A sum of squares for a periodic Anderson model on an infinite chain of linked triangles

The operator cᵢσ removes an electron of spin σ, with nᵢσ = c†ᵢσcᵢσ and nᵢ = nᵢ↑ + nᵢ↓. Summing over both spins, over sites 1, 2 and 3 and over the bonds 1–2, 1–3, 2–3, 3–4, h = −Σ t(c†ᵢσcⱼσ + h.c.) + Σ U nᵢ↑nᵢ↓ + Σ ε nᵢ. The number of particles is free. H is the sum of h over all shifts of the site numbers by multiples of 3. Enclose the ground-state energy per cell, e₀, for
  (a) t = −1 on 1–2, 3–4 and 1 elsewhere; U = 2 on site 1 and 0 elsewhere; ε = 1 on site 1 and 0 elsewhere
  (b) t = 2 on 1–2 and 1 elsewhere; U = 6 on site 1 and 0 elsewhere; ε = −1 on site 1 and 0 elsewhere

Bounds are rounded outwards (lower ones down, upper ones up). Percentages come from the rounded numbers as printed.

(a) The aim is to write the energy as a constant plus squares A†A, whose means cannot be negative. H is unchanged by complex conjugation, ↑ ↔ ↓ and shifts. Average the ground state over the group that these generate, and write ≃ between operators that then have equal means. Then h ≃ 2n₁↑ + 4c†₁↑c₂↑ − 4c†₁↑c₃↑ − 4c†₂↑c₃↑ + 4c†₃↑c₄↑ + 2n₁↑n₁↓. Take
  A₁ = c₁↑ + 2c₃↑ + 4c₄↑ + 2c₅↑ − 2c₆↑
    A₁†A₁ = n₁↑ + 4n₃↑ + 16n₄↑ + 4n₅↑ + 4n₆↑ + (2c†₁↑c₃↑ + 4c†₁↑c₄↑ + 2c†₁↑c₅↑ − 2c†₁↑c₆↑ + 8c†₃↑c₄↑ + 4c†₃↑c₅↑ − 4c†₃↑c₆↑ + 8c†₄↑c₅↑ − 8c†₄↑c₆↑ − 4c†₅↑c₆↑ + h.c.) ≃ 17n₁↑ + 4n₂↑ + 8n₃↑ + 16c†₁↑c₂↑ − 12c†₁↑c₃↑ + 8c†₁↑c₄↑ + 4c†₁↑c₅↑ − 4c†₁↑c₆↑ − 8c†₂↑c₃↑ + 16c†₃↑c₄↑ + 8c†₃↑c₅↑ − 8c†₃↑c₆↑
  A₂ = 2c₁↑ + 2c₂↑ − 2c₃↑ − c₄↑
    A₂†A₂ = 4n₁↑ + 4n₂↑ + 4n₃↑ + n₄↑ + (4c†₁↑c₂↑ − 4c†₁↑c₃↑ − 2c†₁↑c₄↑ − 4c†₂↑c₃↑ − 2c†₂↑c₄↑ + 2c†₃↑c₄↑ + h.c.) ≃ 5n₁↑ + 4n₂↑ + 4n₃↑ + 8c†₁↑c₂↑ − 8c†₁↑c₃↑ − 4c†₁↑c₄↑ − 8c†₂↑c₃↑ − 4c†₂↑c₄↑ + 4c†₃↑c₄↑
  A₃ = c†₁↑ + 2c†₃↑ − 2c†₄↑ + 2c†₅↑ − 2c†₆↑
    A₃†A₃ = 17 − n₁↑ − 4n₃↑ − 4n₄↑ − 4n₅↑ − 4n₆↑ − (2c†₁↑c₃↑ − 2c†₁↑c₄↑ + 2c†₁↑c₅↑ − 2c†₁↑c₆↑ − 4c†₃↑c₄↑ + 4c†₃↑c₅↑ − 4c†₃↑c₆↑ − 4c†₄↑c₅↑ + 4c†₄↑c₆↑ − 4c†₅↑c₆↑ + h.c.) ≃ 17 − 5n₁↑ − 4n₂↑ − 8n₃↑ + 8c†₁↑c₂↑ − 12c†₁↑c₃↑ + 4c†₁↑c₄↑ − 4c†₁↑c₅↑ + 4c†₁↑c₆↑ + 8c†₂↑c₃↑ + 8c†₃↑c₄↑ − 8c†₃↑c₅↑ + 8c†₃↑c₆↑
  A₄ = 2c†₂↑ + 2c†₃↑ − c†₄↑
    A₄†A₄ = 9 − 4n₂↑ − 4n₃↑ − n₄↑ − (4c†₂↑c₃↑ − 2c†₂↑c₄↑ − 2c†₃↑c₄↑ + h.c.) ≃ 9 − n₁↑ − 4n₂↑ − 4n₃↑ − 8c†₂↑c₃↑ + 4c†₂↑c₄↑ + 4c†₃↑c₄↑
Let W = A₁†A₁ + 3A₂†A₂ + A₃†A₃ + 3A₄†A₄, and compare it with the energy term by term:
operator | coefficient in W | in 12h
c†₁↑c₂↑ | 16 + 3·8 + 8 = 48 | 48
c†₁↑c₃↑ | −12 + 3·(−8) − 12 = −48 | −48
c†₂↑c₃↑ | −8 + 3·(−8) + 8 + 3·(−8) = −48 | −48
c†₃↑c₄↑ | 16 + 3·4 + 8 + 3·4 = 48 | 48
n₁↑n₁↓ | 0 | 24
n₁↑ | 17 + 3·5 − 5 + 3·(−1) = 24 | 24
c†₁↑c₄↑ | 8 + 3·(−4) + 4 = 0 | 0
c†₁↑c₅↑ | 4 − 4 = 0 | 0
c†₁↑c₆↑ | −4 + 4 = 0 | 0
n₃↑ | 8 + 3·4 − 8 + 3·(−4) = 0 | 0
c†₃↑c₅↑ | 8 − 8 = 0 | 0
c†₃↑c₆↑ | −8 + 8 = 0 | 0
n₂↑ | 4 + 3·4 − 4 + 3·(−4) = 0 | 0
c†₂↑c₄↑ | 3·(−4) + 3·4 = 0 | 0
1 | 17 + 3·9 = 44 | 0
So 12h ≃ W − 44 + 24n₁↑n₁↓. As ⟨W⟩ ≥ 0 and products of n's have means in [0, 1] and the other terms in [−½, ½], e₀ ≥ −11/3 ≥ −3.6667.

For an upper bound, take the state (unnormalized; a ket lists its sites' occupations 0, ↑, ↓ or 2, and its own creation operators stand in the order of those sites, ↑ before ↓), repeated every three sites:
  |220⟩ + |2↑↓⟩ − |2↓↑⟩ + |202⟩ + 2|↑2↓⟩ − 2|↑↓2⟩ − 2|↓2↑⟩ + 2|↓↑2⟩ + 3|022⟩ on sites 1, 2 and 3, with ⟨c†₁↑c₂↑⟩ = ⟨c†₁↓c₂↓⟩ = −10/29, ⟨c†₁↑c₃↑⟩ = ⟨c†₁↓c₃↓⟩ = 10/29, ⟨c†₂↑c₃↑⟩ = ⟨c†₂↓c₃↓⟩ = 6/29, ⟨n₁↑n₁↓⟩ = 4/29, ⟨n₁↑⟩ = ⟨n₁↓⟩ = 12/29
The blocks are created one after another. Between two of them, hopping has mean 0, and densities are independent. This gives 4·(−10/29) − 4·(10/29) − 4·(6/29) = −104/29 from the hopping, 2·(4/29) = 8/29 from the interaction and 2·(12/29) = 24/29 from the site terms. So ⟨h⟩ = −72/29 ≤ −2.4827.

Hence −3.6667 ≤ e₀ ≤ −2.4827, a gap of 33% of the energy that the trial state gains by hopping (3.586). A ring of 6 sites gives −3.299 (uncertified).

(b) Average as before. Then h ≃ −2n₁↑ − 8c†₁↑c₂↑ − 4c†₁↑c₃↑ − 4c†₂↑c₃↑ − 4c†₃↑c₄↑ + 6n₁↑n₁↓. Take
  A₁ = 3c₃↑ − 6c₄↑ + 5c₅↑ + 2c₆↑ − 4n₄↓c₄↑
    A₁†A₁ = 9n₃↑ + 36n₄↑ + 25n₅↑ + 4n₆↑ + 64n₄↑n₄↓ − (18c†₃↑c₄↑ − 15c†₃↑c₅↑ − 6c†₃↑c₆↑ + 30c†₄↑c₅↑ + 12c†₄↑c₆↑ − 10c†₅↑c₆↑ + 12n₄↓c†₃↑c₄↑ + 20n₄↓c†₄↑c₅↑ + 8n₄↓c†₄↑c₆↑ + h.c.) ≃ 36n₁↑ + 25n₂↑ + 13n₃↑ − 60c†₁↑c₂↑ − 24c†₁↑c₃↑ + 20c†₂↑c₃↑ − 36c†₃↑c₄↑ + 30c†₃↑c₅↑ + 12c†₃↑c₆↑ + 64n₁↑n₁↓ − 40n₁↑c†₁↓c₂↓ − 16n₁↑c†₁↓c₃↓ − 24n₄↑c†₃↓c₄↓
  A₂ = 3c†₃↑ + 6c†₄↑ + 5c†₅↑ + 2c†₆↑ − 4n₄↓c†₄↑
    A₂†A₂ = 74 − 9n₃↑ − 36n₄↑ − 32n₄↓ − 25n₅↑ − 4n₆↑ + 32n₄↑n₄↓ − (18c†₃↑c₄↑ + 15c†₃↑c₅↑ + 6c†₃↑c₆↑ + 30c†₄↑c₅↑ + 12c†₄↑c₆↑ + 10c†₅↑c₆↑ − 12n₄↓c†₃↑c₄↑ − 20n₄↓c†₄↑c₅↑ − 8n₄↓c†₄↑c₆↑ + h.c.) ≃ 74 − 68n₁↑ − 25n₂↑ − 13n₃↑ − 60c†₁↑c₂↑ − 24c†₁↑c₃↑ − 20c†₂↑c₃↑ − 36c†₃↑c₄↑ − 30c†₃↑c₅↑ − 12c†₃↑c₆↑ + 32n₁↑n₁↓ + 40n₁↑c†₁↓c₂↓ + 16n₁↑c†₁↓c₃↓ + 24n₄↑c†₃↓c₄↓
  A₃ = 2c†₁↑ + 3c†₂↑ + 3c†₃↑
    A₃†A₃ = 22 − 4n₁↑ − 9n₂↑ − 9n₃↑ − (6c†₁↑c₂↑ + 6c†₁↑c₃↑ + 9c†₂↑c₃↑ + h.c.) ≃ 22 − 4n₁↑ − 9n₂↑ − 9n₃↑ − 12c†₁↑c₂↑ − 12c†₁↑c₃↑ − 18c†₂↑c₃↑
  A₄ = n₃↑ − c†₃↑c₂↑ (a G condition, as squares of one-body operators are called)
    A₄†A₄ = n₂↑ + n₃↑ − n₂↑n₃↑ − (c†₂↑c₃↑ + h.c.) ≃ n₂↑ + n₃↑ − 2c†₂↑c₃↑ − n₂↑n₃↑
Let W = A₁†A₁ + A₂†A₂ + 2A₃†A₃ + 18A₄†A₄:
operator | in W | in 18h
c†₁↑c₂↑ | −60 − 60 + 2·(−12) = −144 | −144
c†₁↑c₃↑ | −24 − 24 + 2·(−12) = −72 | −72
c†₂↑c₃↑ | 20 − 20 + 2·(−18) + 18·(−2) = −72 | −72
c†₃↑c₄↑ | −36 − 36 = −72 | −72
n₁↑n₁↓ | 64 + 32 = 96 | 108
n₁↑ | 36 − 68 + 2·(−4) = −40 | −36
n₃↑ | 13 − 13 + 2·(−9) + 18 = 0 | 0
c†₃↑c₅↑ | 30 − 30 = 0 | 0
c†₃↑c₆↑ | 12 − 12 = 0 | 0
n₄↑c†₃↓c₄↓ | −24 + 24 = 0 | 0
n₂↑ | 25 − 25 + 2·(−9) + 18 = 0 | 0
n₁↑c†₁↓c₂↓ | −40 + 40 = 0 | 0
n₁↑c†₁↓c₃↓ | −16 + 16 = 0 | 0
n₂↑n₃↑ | 18·(−1) = −18 | 0
1 | 74 + 2·22 = 118 | 0
So 18h ≃ W − 118 + 4n₁↑ + 12n₁↑n₁↓ + 18n₂↑n₃↑. Thus e₀ ≥ −59/9 ≥ −6.5556.

For an upper bound, take the state, repeated every three sites:
  3|200⟩ + 5|↑↓0⟩ + 4|↑0↓⟩ − 5|↓↑0⟩ − 4|↓0↑⟩ + 5|020⟩ + 4|0↑↓⟩ − 4|0↓↑⟩ + 3|002⟩ on sites 1, 2 and 3, with ⟨c†₁↑c₂↑⟩ = ⟨c†₁↓c₂↓⟩ = 56/157, ⟨c†₁↑c₃↑⟩ = ⟨c†₁↓c₃↓⟩ = 44/157, ⟨c†₂↑c₃↑⟩ = ⟨c†₂↓c₃↓⟩ = 52/157, ⟨n₁↑n₁↓⟩ = 9/157, ⟨n₁↑⟩ = ⟨n₁↓⟩ = 50/157
This gives −8·(56/157) − 4·(44/157) − 4·(52/157) = −832/157 from the hopping, 6·(9/157) = 54/157 from the interaction and −2·(50/157) = −100/157 from the site terms. So ⟨h⟩ = −878/157 ≤ −5.5923.

Hence −6.5556 ≤ e₀ ≤ −5.5923, a gap of 18% of the energy that the trial state gains by hopping (5.299). A ring of 6 sites gives −5.728.